Size consistency of a 2-RDM bound: the π electrons of N-methylacetamide with its C1–N bond stretched to 2.80 Å, far from a copy

A. N-methylacetamide (C₃H₇NO, SMILES CNC(C)=O, with its heavy atoms numbered from the left), with its C1–N bond stretched from 1.44 to 2.80 Å. Bond lengths in Å: N–C3 1.35; C3–O 1.21. We keep 4 electrons in 3 delocalized RHF/6-31G orbitals, named by their main parts, and freeze the other 36. Filled in the mean field: 1 = p(N) + p(C3) + p(O), 2 = p(N) − p(O). Empty: 3 = p(N) − p(C3) + p(O).

B is a copy of A, with orbitals 4, 5 and 6.

H = Σ h_pq E_pq + ½ Σ (pq|rs)(E_pq E_rs − δ_qr E_ps), where E_pq = a_p†a_q + b_p†b_q, and a and b annihilate up and down electrons. Our bounds are for this finite model, defined by these rounded integrals, with h_pq = h_qp, (pq|rs) = (qp|rs) = (rs|pq) and all others zero. All energies are in millihartree.
h11 = −1623, h22 = −1467, h33 = −1193, h44 = −1623, h55 = −1467, h66 = −1193, h12 = 18, h13 = −8, h23 = 17, h45 = 18, h46 = −8, h56 = 17
(11|11) = 450, (11|22) = 407, (11|33) = 464, (22|22) = 467, (22|33) = 396, (33|33) = 529, (44|44) = 450, (44|55) = 407, (44|66) = 464, (55|55) = 467, (55|66) = 396, (66|66) = 529
(12|12) = 149, (13|13) = 111, (23|23) = 92, (45|45) = 149, (46|46) = 111, (56|56) = 92
(11|12) = −54, (11|13) = 5, (11|23) = −38, (22|12) = 36, (22|13) = 58, (22|23) = 29, (33|12) = −39, (33|13) = −52, (33|23) = −27, (44|45) = −54, (44|46) = 5, (44|56) = −38, (55|45) = 36, (55|46) = 58, (55|56) = 29, (66|45) = −39, (66|46) = −52, (66|56) = −27
(12|13) = −31, (12|23) = 113, (13|23) = −26, (45|46) = −31, (45|56) = 113, (46|56) = −26

A and B are so far apart that they don't interact, but we treat them as one system, with one electron removed, so N = 7. Does the error of a lower bound add over the two, and how cheaply can we bound the energy E of the lowest doublet to within 1, using no density matrix that covers a whole molecule? The variational 2-RDM (two-electron reduced density matrix) lower bound, or bootstrap, is a semidefinite program. Its unknowns are the one- and two-body moments (expectation values), and it minimizes ⟨H⟩ under conditions that the true state meets. The moments that it finds, the minimizer, need not be those of any state. They can be taken real, and averaged over spin rotations, the changes of orbitals' signs that leave H unchanged and a common phase of A's orbitals. For an open shell, averaging over rotations makes the program smaller but the bound weaker. We start with the sum rules ⟨N⟩ = 7, ⟨E_pq N⟩ = 7⟨E_pq⟩ and ⟨S²⟩ = ¾, and with ⟨O†O⟩ ≥ 0 for every O that removes two electrons (the P condition), adds two (Q) or moves one (G). At each step we try further conditions, going on to larger ones, up to a limit, if none gains much. We shortlist them by their results, and from that list keep the cheapest that meets the target, or else the cheapest that gains at least two thirds as much as the best.

For orbital 1, say, α1 = a1†a1, β1 = b1†b1, α1′ = 1 − α1, n1 = E11, m1 = 2 − n1, q1 = n1 − 1, S1 is its spin, and z1, s1 and d1 project on zero, single and double occupation. A configuration lists the number of electrons in each orbital. The upper bound comes from a trial state, here an equal mixture of the two degenerate lowest doublet eigenvectors, at −7604.53. Its main configurations, with their weights rounded down, are 220210 45.1%, 210220 45.1%, 111220 2.6%, 220111 2.6%, 012220 0.96%, 220012 0.96%. Numbers are computed in floating point unless they are called proved. Proved bounds are rounded outwards. Unproved energies and gains can be off by 1 in their last digit, as we round them so that they add up. Working uses the printed numbers, an expectation value given without working uses the unrounded moments, and a 0 may be a small number rounded.

The best way to share the electrons is A with 3 electrons and spin ½, at −3650.155, and B with 4 electrons and spin 0, at −3954.377, or the reverse. On each alone, P, Q and G leave gaps of 1.65 and 0.00, which add up to 1.65. H has no terms that link A and B, so equally good minimizers can differ in the moments that do, and a difference or violation there may cost no energy.

Step 1. P, Q and G give −7665.02, which leaves a gap of 60.49. We show a few of the moments, rounded, in units of 10⁻³. We mostly pick ones that differ a lot from the trial state's, or that a test below depends on.
moment | meaning | trial state | minimizer
n3 | electrons in orbital 3 | 70 | 119
m1n3 | holes in orbital 1 times electrons in orbital 3 | 90 | 149
m4n6 | holes in orbital 4 times electrons in orbital 6 | 90 | 149
q2n3 | excess electrons in orbital 2 times electrons in orbital 3 | 1 | −90
q5n6 | excess electrons in orbital 5 times electrons in orbital 6 | 1 | −90
E32² | a pair from orbital 2 to orbital 3 | −93 | −246
E65² | a pair from orbital 5 to orbital 6 | −93 | −246
Against the trial state, the minimizer changes the terms of H that move no electrons by −2.9. Among the others, it saves most on moving a pair from orbital 2 to orbital 3 (−14.0), then a pair from orbital 5 to orbital 6 (−14.0), then an electron from orbital 1 to orbital 3 (−8.6).

From the trial state to the minimizer, A's mean number of electrons goes 3.5000 → 3.5000, its variance 0.2500 → 0.0844 and its squared spin 0.3750 → 0.3479. A's energy changes by −30.245, and B's by −30.245.

At each step we separately build a bound on each molecule's own energy, and may reserve a numbered test for one of them, even if other kinds of test promise more. To find the other numbered tests, we scan thousands of simple inequalities at the minimizer, and pick a few that it breaks, favouring short ones with a large estimated gain.

Erdahl's T1 condition is ⟨O†O + OO†⟩ ≥ 0 for any sum O of products of three annihilators. The three-body terms cancel.
(1) This tests the amplitude for moving an electron from orbital 1 to orbital 3 with the T1 operators u = a1a2b3 and v = a2a3b3, writing (u,v) for ⟨u†v + vu†⟩.
(u,u) = ⟨α1α2β3 + α1′α2′β3′⟩ = ⟨α1′ − α1′α2 − α1′β3 + α2β3⟩ = 44 − 35 − 37 + 13 = −15, which is already impossible
(v,v) = ⟨α2α3β3 + α2′α3′β3′⟩ = ⟨1 − α2 − α3 − β3 + α2α3 + α2β3 + α3β3⟩ = 1000 − 735 − 60 − 60 + 2 + 13 + 56 = 216
(u,v) = ⟨a3†a1 − a3†a1α2 − a3†a1β3⟩ = −42 − 2 − 9 = −53
For O = 4u + v, (O,O) = 16(−15) + 216 + 8(−53) = −448, which is impossible. The trial state gives 88. Mixing in 448/536 ≈ 84% of the trial state would repair it, so alone it can close at most that much of the gap.

(2) X = q5 + n6 − m4, the electrons in molecule B less 3, takes integer values, so X² ≥ X.
⟨X⟩ = ⟨q5 + n6 − m4⟩ = 470 + 119 − 89 = 500
⟨X²⟩ = ⟨1 + m4 + n6 + 2 z4 − s5 + 2 d6 − 2 m4q5 − 2 m4n6 + 2 q5n6⟩ = 1000 + 89 + 119 + 2(25) − 498 + 2(56) − 2(30) − 2(149) + 2(−90) = 334
⟨½X(X − 1)⟩ = ½(334) − ½(500) = −83, which is impossible. The trial state gives 0.

(3) Let F be the part of H on molecule A.
Diagonalizing it for each number of electrons and spin that can occur there, and rounding down to eighths, shows that F is at least: (0, 0) 0, (1, ½) −1625.375, (2, 0) −2883.5, (2, 1) −2840.5, (3, ½) −3650.25, (3, 3/2) −3368, (4, 0) −3954.5, (4, 1) −3683, (5, ½) −3614.875, (6, 0) −2756.
With X = n1 + n2 + n3 − 3, it follows that F ≥ L = −3650.5 − 304 X. This is a subsystem constraint.
As plain numbers, the minimizer has ⟨F⟩ = −3832.51 and ⟨X⟩ = 0.5, so ⟨F − L⟩ = −3832.51 + 3650.5 + 304(0.5) = −30.01, which is impossible. The trial state gives 0.23.

T2 is like T1, but for products of a creator followed by two annihilators. T2′ extends T2 by letting each of its two squares add its own single annihilators, on any of the same orbitals, to O. Braces limit O to some orbitals. Three sets in braces give the orbitals for each of O's three factors. We can ask that a few orbitals have a positive reduced density matrix, with only the electron numbers and spins that the other orbitals can complete. Its higher moments are new unknowns, shared with any other condition on those orbitals. A triangle inequality says that the probabilities of an occupation pattern on three spin orbitals and of its opposite have a nonnegative sum.
A condition's cost is its number of Lagrange multipliers: one for an equation or inequality, and r(r + 1)/2 for each spin block with r rows, which makes 2034 for P, Q and G. Its least eigenvalue is that of its matrix at the current minimizer, in the moments' units, with a row for each distinct product of operators. Its gain is the rise in the bound when we add it and solve again. A density matrix has a row for each allowed state. Higher moments are chosen to make the least eigenvalue as large as possible, even where kept conditions share them.
We usually include T1 or T2 on one whole molecule, drawn at random. To search for good orbitals for another condition, we estimate the gains of many choices, solve with up to three of the most promising, and list the best. Other candidates may just take the orbitals of a numbered test. In all we solve with 19 conditions, and list 11.
condition | cost | least eigenvalue | gain
(1) alone | 1 | – | 13.18
(2) alone | 1 | – | 37.56
(3) alone | 1 | – | 28.36
(2) for every choice of orbitals | 20 | – | 39.01
T1 on {1,2,3} | 37 | −39 | 35.45
T2 on {2,3} | 39 | −7.1 | 1.07
density matrix of {3,5,6} | 104 | −1.9 | 7.63
T1 on {1,2,3,5} | 220 | −39 | 35.45
T2′ on {3,4,6}†{5}{4,6} | 231 | −20 | 5.03
T2 on {1,2,3} | 423 | −25 | 4.92
all triangle inequalities | 440 | −29 | 37.72
We keep (2) alone, and the gap falls to 22.93.

Step 2.
moment | meaning | trial state | minimizer
q2 | excess electrons in orbital 2 | 490 | 497
m1q2 | holes in orbital 1 times excess electrons in orbital 2 | 12 | −43
n3n6 | electrons in orbital 3 times electrons in orbital 6 | 4 | 95
q2n3 | excess electrons in orbital 2 times electrons in orbital 3 | 1 | −62
E31² | a pair from orbital 1 to orbital 3 | −230 | −306

A's mean number of electrons goes 3.5000 → 3.5000, its variance 0.2500 → 0.2500 and its squared spin 0.3750 → 0.3616. A's energy changes by −11.466, and B's by −11.466.

(4) X = α2 + β2 + α3 − 1 takes integer values, so X(X − 1) ≥ 0.
⟨½X(X − 1)⟩ = ⟨1 − α2 − β2 − α3 + α2β2 + α2α3 + β2α3⟩ = 1000 − 749 − 749 − 43 + 507 + 1 + 11 = −22, which is impossible. The trial state gives 5.9.

(5) X = q2 + 2 n3 − m1 − n6 takes integer values, so X² ≥ X.
⟨X⟩ = ⟨q2 + 2 n3 − m1 − n6⟩ = 497 + 2(85) − 83 − 85 = 499
⟨X²⟩ = ⟨1 + m1 + 4 n3 + n6 + 2 z1 − s2 + 8 d3 + 2 d6 − 2 m1q2 − 4 m1n3 + 2 m1n6 + 4 q2n3 − 2 q2n6 − 4 n3n6⟩ = 1000 + 83 + 4(85) + 85 + 2(26) − 484 + 8(39) + 2(39) − 2(−43) − 4(139) + 2(51) + 4(−62) − 2(78) − 4(95) = 314
⟨½X(X − 1)⟩ = ½(314) − ½(499) = −92.5, which is impossible. The trial state gives 79. So alone it can close at most 92.5/171.5 ≈ 54% of the gap.

(6) An orbital that is empty or doubly occupied acts as a spin ½ (Anderson's pseudospin), which adding a pair flips. W = ¼[(n1 − 1)(n2 − 1) + (E12² + E21²)] is a product of the pseudospins of orbitals 1 and 2. It is ¼ or −¾ if neither is singly occupied, and otherwise 0. So W ≤ ¼(1 − s2).
⟨¼(1 − s2) − W⟩ = ⟨¼ − ¼ q2 − ¼ s2 + ¼ m1q2 − ½ E21²⟩ = 250 − ¼(497) − ¼(484) + ¼(−43) − ½(24) = −18, which is impossible. The trial state gives 1.9.

Doublet or quartet limits O to that spin.
We solve with 19 conditions, and list 11.
condition | cost | least eigenvalue | gain
(5) alone | 1 | – | 2.90
density matrix of {2,3} | 15 | −5.6 | 2.56
(2) for every choice of orbitals | 20 | – | 1.45
(4) for every choice of orbitals | 30 | – | 4.37
(6) for every choice of orbitals | 30 | – | 2.12
T1 on {4,5,6} | 37 | −30 | 8.35
T2 on {2,3} | 39 | −7.0 | 1.00
T1 on {3}{1,2,3}{1,2,4} | 72 | −29 | 7.46
density matrix of {2,3,6} | 104 | −1.8 | 4.60
doublet T1 on {1,2}{1,2,3}{1,3,4} | 136 | −30 | 8.57
T2′ on {2,3,6}†{3}{1,2} | 231 | −23 | 5.65
The last addition has cut the gain of (2) for every choice of orbitals from 39.01 to 1.45. We keep T1 on {4,5,6}, and the gap falls to 14.58.

Step 3.
moment | meaning | trial state | minimizer
d3 | orbital 3 doubly occupied | 20 | 39
n3n6 | electrons in orbital 3 times electrons in orbital 6 | 4 | 72
q2n3 | excess electrons in orbital 2 times electrons in orbital 3 | 1 | −59
E31² | a pair from orbital 1 to orbital 3 | −230 | −311
E64² | a pair from orbital 4 to orbital 6 | −230 | −263

A's mean number of electrons goes 3.5000 → 3.4917, its variance 0.2500 → 0.2499 and its squared spin 0.3750 → 0.3268. A's energy changes by −10.16, and B's by −4.42.

(7) The spin of orbital 2 can couple to orbital 3 only while that holds one electron, and S2·S3 is −¾ in a singlet and ¼ in a triplet. So S2·S3 ≥ −¾ s3.
⟨¾ s3 + S2·S3⟩ = ¾(5) + (−16) = −12.25, which is impossible. The trial state gives 5.4. So alone it can close at most 12.25/17.65 ≈ 69% of the gap.

(8) Let F be the part of H on molecule B.
Diagonalizing it for each number of electrons and spin that can occur there shows that F is at least: (0, 0) 0, (1, ½) −1625.375, (2, 0) −2883.5, (2, 1) −2840.5, (3, ½) −3650.25, (3, 3/2) −3368, (4, 0) −3954.5, (4, 1) −3683, (5, ½) −3614.875, (6, 0) −2756.
With X = n4 + n5 + n6 − 4 and T = S4 + S5 + S6, it follows that F ≥ L = −3954.5 − 4 X + 229 X² + 94 T².
As plain numbers, the minimizer has ⟨F⟩ = −3806.69, ⟨X⟩ = −0.4917, ⟨X²⟩ = 0.4917 and ⟨T²⟩ = 0.3688, so ⟨F − L⟩ = −3806.69 + 3954.5 + 4(−0.4917) − 229(0.4917) − 94(0.3688) ≈ −1.42, which is impossible. The trial state gives 0.48. So alone it can close at most 1.42/1.9 ≈ 75% of the gap.

The Brillouin conditions are ⟨[H, E_pq]⟩ = 0, which holds in any eigenstate.
We solve with 14 conditions, and list 12.
condition | cost | least eigenvalue | gain
(8) alone | 1 | – | 1.04
(7) alone | 1 | – | 1.45
Brillouin conditions | 15 | – | 0.00
density matrix of {2,3} | 15 | −4.2 | 2.25
T1 on {1,2}{1,2}{2,3} | 22 | −21 | 7.31
doublet T1 on {1,2,3} | 36 | −21 | 8.50
T1 on {1,2,3} | 37 | −21 | 10.30
T2′ on {1,3}†{2}{3} | 58 | −11 | 2.58
doublet T1 on {1,2}{1,2,3}{1,3,4} | 136 | −21 | 8.50
density matrices of {2,3,4} and {2,3,5} | 208 | −1.1 | 2.51
T2 on {4,5,6} | 423 | −0.84 | 0.08
all triangle inequalities | 440 | −16 | 4.85
We keep T1 on {1,2}{1,2}{2,3}, and the gap falls to 7.27.

Step 4. The unit is now 10⁻⁴.
moment | meaning | trial state | minimizer
q2 | excess electrons in orbital 2 | 4898 | 5996
s2 | orbital 2 singly occupied | 4994 | 3674
q2n3 | excess electrons in orbital 2 times electrons in orbital 3 | 9 | −307
S2·S3 | spin correlation of orbital 2 and orbital 3 | −165 | −35
E64 | an electron from orbital 4 to orbital 6 | −446 | −432
Against the trial state, the minimizer changes the terms of H that move no electrons by +4.6. Among the others, it saves most on moving an electron from orbital 4 to orbital 6 (−7.5), then a pair from orbital 1 to orbital 3 (−7.1), then a pair from orbital 4 to orbital 6 (−5.4).

A's mean number of electrons goes 3.5000 → 3.6116, its variance 0.2500 → 0.2375 and its squared spin 0.3750 → 0.2913. A's energy changes by −39.13, and B's by +31.86.

(9) This tests the amplitude for moving an electron from orbital 1 to orbital 3 with the T1 operators u = a1b2a3, v = a1a2b3, w = b1a2a3 and x = a2a3b3.
(u,u) = ⟨α1β2α3 + α1′β2′α3′⟩ = ⟨α1′ − α1′β2 − α1′α3 + β2α3⟩ = 19
(v,v) = ⟨α1α2β3 + α1′α2′β3′⟩ = ⟨α1′ − α1′α2 − α1′β3 + α2β3⟩ = 28
(w,w) = ⟨β1α2α3 + β1′α2′α3′⟩ = ⟨β1′ − β1′α2 − β1′α3 + α2α3⟩ = 1
(x,x) = ⟨α2α3β3 + α2′α3′β3′⟩ = ⟨1 − α2 − α3 − β3 + α2α3 + α2β3 + α3β3⟩ = 1748
(u,v) = ⟨−a2†b3†b2a3⟩ = −23
(u,w) = ⟨−a1†b2†b1a2⟩ = 4
(u,x) = ⟨−a2†b3†b2a1⟩ = 394
(v,w) = ⟨−a1†b3†b1a3⟩ = −5
(v,x) = ⟨a3†a1 − a3†a1α2 − a3†a1β3⟩ = −278
(w,x) = ⟨−b3†b1 + b3†b1α2 + b3†b1α3⟩ = −115
For O = 3u − 2v − w − x, (O,O) = 9(19) + 4(28) + 1 + 1748 − 12(−23) − 6(4) − 6(394) + 4(−5) + 4(−278) + 2(−115) = −1442, which is impossible. The trial state gives 1451. So alone it can close at most 1442/2893 ≈ 50% of the gap.

(10) X = α2 + β2 + α3 + β3 − β1′ − 1 takes integer values, so X(X − 1) ≥ 0.
⟨½X(X − 1)⟩ = ⟨1 + 2 β1′ − α2 − β2 − α3 − β3 − β1′α2 − β1′β2 − β1′α3 − β1′β3 + α2β2 + α2α3 + β2α3 + α2β3 + β2β3 + α3β3⟩ = 10000 + 2(328) − 7998 − 7998 − 388 − 388 − 123 − 119 − 310 − 314 + 6161 + 106 + 129 + 129 + 106 + 288 = −63, which is impossible. The trial state gives 56. So alone it can close at most 63/119 ≈ 53% of the gap.

(11) Let F be the part of H on molecule A.
Diagonalizing it for each number of electrons and spin that can occur there shows that F is at least: (0, 0) 0, (1, ½) −1625.375, (2, 0) −2883.5, (2, 1) −2840.5, (3, ½) −3650.25, (3, 3/2) −3368, (4, 0) −3954.5, (4, 1) −3683, (5, ½) −3614.875, (6, 0) −2756.
With X = n1 + n2 + n3 − 4 and T = S1 + S2 + S3, it follows that F ≥ L = −3954.5 − 4 X + 229 X² + 94 T².
As plain numbers, the minimizer has ⟨F⟩ = −3841.39, ⟨X⟩ = −0.3884, ⟨X²⟩ = 0.3884 and ⟨T²⟩ = 0.2913, so ⟨F − L⟩ = −3841.39 + 3954.5 + 4(−0.3884) − 229(0.3884) − 94(0.2913) ≈ −4.77, which is impossible. The trial state gives 0.48.

We solve with 16 conditions, and list 11.
condition | cost | least eigenvalue | gain
(10) alone | 1 | – | 0.59
(11) alone | 1 | – | 4.65
(9) alone | 1 | – | 1.01
(9) with any coefficients | 10 | −97 | 1.05
Brillouin conditions | 15 | – | 0.01
doublet T1 on {1,2,3} | 36 | −106 | 2.99
T1 on {1,2,3} | 37 | −106 | 2.99
T2 on {1,2} | 39 | 45 | 0.00
(10) for every choice of orbitals | 60 | – | 0.67
density matrix of {1,3,5} | 104 | −1.6 | 0.08
T2′ on {1,2,3}†{2}{1,2,3} | 252 | −123 | 1.36
We keep (11) alone, and the gap falls to 2.62.

Step 5.
moment | meaning | trial state | minimizer
n3 | electrons in orbital 3 | 700 | 1126
m1n3 | holes in orbital 1 times electrons in orbital 3 | 901 | 1543
n3n6 | electrons in orbital 3 times electrons in orbital 6 | 42 | 852
E31² | a pair from orbital 1 to orbital 3 | −2300 | −3119
E12E32 | electrons from orbital 2 to orbital 1 and from orbital 2 to orbital 3 | −32 | −105

A's mean number of electrons goes 3.5000 → 3.4666, its variance 0.2500 → 0.2489 and its squared spin 0.3750 → 0.4000. A's energy changes by +9.64, and B's by −12.26.

(12) X = α2 + β2 + α3 + β3 − α1′ − β6 − 1 takes integer values, so X(X − 1) ≥ 0.
⟨½X(X − 1)⟩ = ⟨1 + 2 α1′ − α2 − β2 − α3 − β3 + 2 β6 − α1′α2 − α1′β2 − α1′α3 − α1′β3 + α1′β6 + α2β2 + α2α3 + β2α3 + α2β3 + β2β3 − α2β6 − β2β6 + α3β3 − α3β6 − β3β6⟩ = −149, which is impossible. The trial state gives 156. So alone it can close at most 149/305 ≈ 49% of the gap.

(13) This tests the amplitude for moving a pair from orbital 2 to orbital 3 with the T1 operators u = a1a3b3, v = a2b2a3, w = a1b1a3 and x = a1a2b2.
(u,u) = ⟨α1α3β3 + α1′α3′β3′⟩ = ⟨α1′ − α1′α3 − α1′β3 + α3β3⟩ = 50
(v,v) = ⟨α2β2α3 + α2′β2′α3′⟩ = ⟨1 − α2 − β2 − α3 + α2β2 + α2α3 + β2α3⟩ = 37
(w,w) = ⟨α1β1α3 + α1′β1′α3′⟩ = ⟨α3 + α1′β1′ − α1′α3 − β1′α3⟩ = 119
(x,x) = ⟨α1α2β2 + α1′α2′β2′⟩ = ⟨α1′ − α1′α2 − α1′β2 + α2β2⟩ = 4652
(u,v) = ⟨−a1†b3†b2a2⟩ = 52
(u,w) = ⟨b3†b1α1′ − b3†b1α3⟩ = −40
(u,x) = ⟨a3†b3†b2a2⟩ = −600
(v,w) = ⟨a2†b2†b1a1⟩ = 18
(v,x) = ⟨−a3†a1 + a3†a1α2 + a3†a1β2⟩ = −173
(w,x) = ⟨−a3†b1†b2a2⟩ = 52
For O = 9u − 4v + 2w + x, (O,O) = 81(50) + 16(37) + 4(119) + 4652 − 72(52) + 36(−40) + 18(−600) − 16(18) − 8(−173) + 4(52) = −4910, which is impossible. The trial state gives 1087.

(14) Let F be the part of H on molecule A.
Diagonalizing it for each number of electrons and spin that can occur there shows that F is at least: (0, 0) 0, (1, ½) −1625.375, (2, 0) −2883.5, (2, 1) −2840.5, (3, ½) −3650.25, (3, 3/2) −3368, (4, 0) −3954.5, (4, 1) −3683, (5, ½) −3614.875, (6, 0) −2756.
With X = n1 + n2 + n3 − 3 and T = S1 + S2 + S3, it follows that F ≥ L = −3720.75 − 463 X + 229 X² + 94 T².
As plain numbers, the minimizer has ⟨F⟩ = −3792.63, ⟨X⟩ = 0.4666, ⟨X²⟩ = 0.4666 and ⟨T²⟩ = 0.4, so ⟨F − L⟩ = −3792.63 + 3720.75 + 463(0.4666) − 229(0.4666) − 94(0.4) ≈ −0.3, which is impossible. The trial state gives 0.23. So alone it can close at most 0.3/0.53 ≈ 57% of the gap.

We solve with 21 conditions, and list 12. From a long list like this one we also drop some at random, but never the best of all.
condition | cost | least eigenvalue | gain
(14) alone | 1 | – | 0.24
(12) alone | 1 | – | 0.00
T2 on {3}†{4,5}{4,6} | 34 | −49 | 0.00
doublet T1 on {1,2,3} | 36 | −56 | 0.00
T1 on {1,2,3} | 37 | −56 | 0.00
T1 on {1,2,3,6} | 220 | −56 | 0.00
density matrices of {1,2,4}, {1,2,5}, {3,4,6} and {3,5,6} | 416 | −2.8 | 0.00
T2 on {1,2,3} | 423 | −57 | 0.00
T2′ on {1,2,3} | 606 | −138 | 0.32
T2′ on {4,5,6} | 606 | −77 | 1.78
T1 on {1,2,3,4,5} | 875 | −56 | 0.00
quartet T2 on {1,2,3}†{1,3,4,5,6}{2,3,4,5,6} | 1035 | −30 | 0.00
We keep T2′ on {4,5,6}, and the gap falls to 0.84.

In place of our additions, the density matrices of {1,2,3} and {4,5,6} would treat each molecule exactly, cost 208 and leave 0.00. Since H conserves A's number of electrons, we could also fix it with further sum rules, and take the least of the bounds for all possible numbers. For those nearest the trial state's, P, Q and G alone then give −6498.24 for 2, −7607.08 for 3, −7607.08 for 4 and −6498.24 for 5.

Our five additions cost 667, and meet the target. Leaving out each addition in turn would lose 7.00, 0.00, 10.82, 4.51 and 1.78. So T1 on {4,5,6}, the costliest that the target can spare, could now be dropped, which would save 37 and leave a gap of 0.84. For comparison, P, Q and G would leave 4.28 with all of T1 at a cost of 2695, or 38.42 with all of T2′ at a cost of 30201.

For the member of the multiplet with Sz = S, which S₊ annihilates, instead of the average over rotations, P, Q and G alone would cost 5772 and leave an energy gap of 37.00.

For the conditions that we kept, the Lagrange multipliers write H as a constant plus terms with nonnegative expectation values (a sum-of-squares certificate, too long to print). Rounding them and the trial state, checking in exact arithmetic and rounding the result outwards proves −7605.38 ≤ E ≤ −7604.53.
Evaluating the certificate in the trial state shows where the remaining gap is, rounded so as to add up: 0.13 in Q, 0.04 in G, 0.02 in T1 on {4,5,6}, 0.48 in (11) and 0.17 in T2′ on {4,5,6}. The other conditions have under 0.01 each.